Is there a complete gap above band 1 of a tetragonal lattice with space group P4/m?

An atom in the infinite continuum has H = −∇² + V with

V = −1.5 (cos x cos z + cos y cos z) + 0.5 [cos(2x + y) + cos(x − 2y)].

The coordinates are the phases bᵢ·r of the cell's reciprocal basis, so ∇² = ∂x² + ∂y² + 0.75∂z², with energies in units of ħ²b₁²/2m. Reciprocal vectors G = (h, j, l) have integer entries, and |G|² = h² + j² + 0.75l². Bound Δ = min E₂(k) − max E₁(k), over the whole Brillouin zone of the primitive cell.

Bounds are rounded outwards (lower ones down, upper ones up), and squared distances are rounded up. Percentages and bounds on Δ come from the printed numbers, unless marked “before rounding” or “by slope”.

Term by term, V ≥ v = −(1.5×2 + 0.5×2) = −4. Treated as separate oscillators (uncertified), the wells give Δ ≈ 0.56.

well at (in units of π) | per primitive cell | V | curvatures κ | quanta √(2κ) | lowest level
(1, 1, 1) | 1 | −4.00 | 2.25, 4.00, 4.00 | 2.12, 2.83, 2.83 | −0.11
(0.11, 0.37, 0) | 4 | −2.35 | 1.49, 1.54, 2.23 | 1.73, 1.75, 2.11 | 0.45

Symmetry and time reversal leave 1/8 of the zone, a polyhedron with corners Γ = (0, 0, 0), Z = (0, 0, 1/2), M = (1/2, 1/2, 0), M′ = (1/2, −1/2, 0), A = (1/2, 1/2, 1/2) and A′ = (1/2, −1/2, 1/2), where |k|² ≤ 11/16. Plane waves up to a cutoff give upper bounds. On the rest H(k) ≥ d(G) = (|G| − |k|max)² − 4. If every d exceeds −0.4, subtracting Σ V|G⟩⟨G|V/(d + 0.4) over them (Schur) gives a lower matrix, whose levels below −0.4 are lower bounds at every k. Where a coarse search puts the edges, the two matrices give:

G² up to | waves | least d | E₁ at A | E₂ at Z
3 | 29 | (√4 − 0.829)² − 4 ≈ −2.6 | ≤ −0.403, no lower bound | ≤ −0.385, no lower bound
5.75 | 81 | (√6.75 − 0.829)² − 4 ≈ −0.9 | ≤ −0.688, no lower bound | ≤ −0.530, no lower bound
9.75 | 147 | (√10 − 0.829)² − 4 ≈ 1.4 | [−0.822, −0.749] | [−0.561, −0.542]
14.75 | 277 | (√15.75 − 0.829)² − 4 ≈ 5.9 | [−0.7733, −0.7700] | [−0.54661, −0.54638]
20 | 455 | (√20.75 − 0.829)² − 4 ≈ 9.9 | [−0.77202, −0.77171] | [−0.546486, −0.546474]

With 455 waves, the symmetry points and corners show that Δ ≤ −0.546 + 0.773 = 0.227:

k | levels for V = 0 | E₁ | E₂
Γ | 0, 3/4 (×2) | [−0.820, −0.819] | [−0.521, −0.520]
Z | 3/16 (×2) | [−0.805, −0.804] | [−0.547, −0.546]
X = (1/2, 0, 0) | 1/4 (×2) | [−0.791, −0.790] | [−0.514, −0.513]
R = (1/2, 0, 1/2) | 7/16 (×4) | [−0.788, −0.787] | [−0.506, −0.505]
M | 1/2 (×4) | [−0.774, −0.773] | [−0.469, −0.468]
A | 11/16 (×8) | [−0.773, −0.771] | [−0.465, −0.464]

In between, use that H(k) − |k|² is affine in k. Cut the domain into eight cells and freeze the lowest state of each centre. Its energy is at least E₁ and convex in k, so the corners prove E₁ ≤ −0.549:

corners (worst 6 cells) | top Ritz value there
Γ, Z, (1/2, 0, 1/2), A′ | −0.638, −0.721, −0.692, −0.549
Γ, Z, A, (1/2, 0, 1/2) | −0.638, −0.721, −0.549, −0.692
Γ, (1/2, 0, 1/4), (1/2, 0, 1/2), A′ | −0.586, −0.754, −0.727, −0.584
Γ, (1/2, 0, 1/4), A, (1/2, 0, 1/2) | −0.586, −0.754, −0.584, −0.727
Γ, (1/2, 0, 1/4), M′, A′ | −0.590, −0.711, −0.662, −0.609
Γ, M, A, (1/2, 0, 1/4) | −0.590, −0.662, −0.609, −0.711

For E₂, cut the domain afresh, and in each cell add to the lower matrix a large multiple of the projector on the centre's lowest state. That has rank one, so the least eigenvalue μ is still at most E₂. For any point c, μ − |k − c|² is concave in k, so its least value at the corners bounds the whole cell. With rounded entries this gives E₂ ≥ −0.678:

corners (worst 6 cells) | μ there | c | squared distance to c | least difference
Γ, (1/2, 0, 1/4), (1/2, 0, 1/2), A′ | −0.533, −0.511, −0.506, −0.466 | (0.23, −0.21, 0.23) | 0.137, 0.118, 0.172, 0.212 | −0.678
Γ, (1/2, 0, 1/4), A, (1/2, 0, 1/2) | −0.533, −0.511, −0.466, −0.506 | (0.23, 0.21, 0.23) | 0.137, 0.118, 0.212, 0.172 | −0.678
Γ, (1/2, 0, 1/4), M′, A′ | −0.532, −0.511, −0.470, −0.466 | (0.23, −0.23, 0.23) | 0.146, 0.127, 0.186, 0.201 | −0.678
Γ, M, A, (1/2, 0, 1/4) | −0.532, −0.470, −0.466, −0.511 | (0.23, 0.23, 0.23) | 0.146, 0.186, 0.201, 0.127 | −0.678
Γ, Z, (1/2, 0, 1/2), A′ | −0.531, −0.549, −0.507, −0.466 | (0.21, −0.21, 0.27) | 0.143, 0.128, 0.168, 0.208 | −0.677
Γ, Z, A, (1/2, 0, 1/2) | −0.531, −0.549, −0.466, −0.507 | (0.21, 0.21, 0.27) | 0.143, 0.128, 0.208, 0.168 | −0.677

Conversely, E₁ ≥ −0.77202 at A and E₂ ≤ −0.546474 at Z, so Δ ≤ 0.225546. The slack is the distance to that, as a share of its size. Now bisect the worst cell repeatedly, each half keeping its parent's bound if that is better. Here the corner values and distances aren't rounded. For comparison, the last column uses only that √(E + 4) has slope at most 1 in k, with at least as many cells.

cells | max E₁ ≤ | min E₂ ≥ | Δ ≥ | slack | time | Δ ≥, by slope
3 + 3 | −0.350 | −0.769 | −0.419 | 286% | 0.3 s | −4.646
8 + 8 | −0.549 | −0.674 | −0.125 | 155% | 1.4 s | −3.232
40 + 40 | −0.694 | −0.575 | 0.119 | 47% | 8.2 s | −1.823
200 + 200 | −0.756 | −0.547 | 0.209 | 7.3% | 42 s | −0.911
800 + 200 | −0.7693 | −0.5465 | 0.2228 | 1.2% | 64 s | −0.505

So 0.2228 ≤ Δ ≤ 0.225546, and the gap is complete. Before rounding, the cutoff's uncertainty in the two levels behind the upper bound makes up 12% of this interval. Discarding the cells whose bounds rule them out puts the minimum within 0.028 of Z, up to symmetry. The oscillator estimate is about 2.5 times the gap.

The same proof at other depths gives:

V scaled by | max E₁ | min E₂ | Δ
0.25 | [0.452, 0.456] | [0.134, 0.136] | [−0.322, −0.316]
0.5 | [0.123, 0.129] | [−0.016, −0.015] | [−0.145, −0.138]
0.75 | [−0.290, −0.281] | [−0.251, −0.250] | [0.030, 0.040]
1 | [−0.77202, −0.7693] | [−0.5465, −0.546474] | [0.2228, 0.225546]

The gap opens between 0.5 and 0.75 times this depth.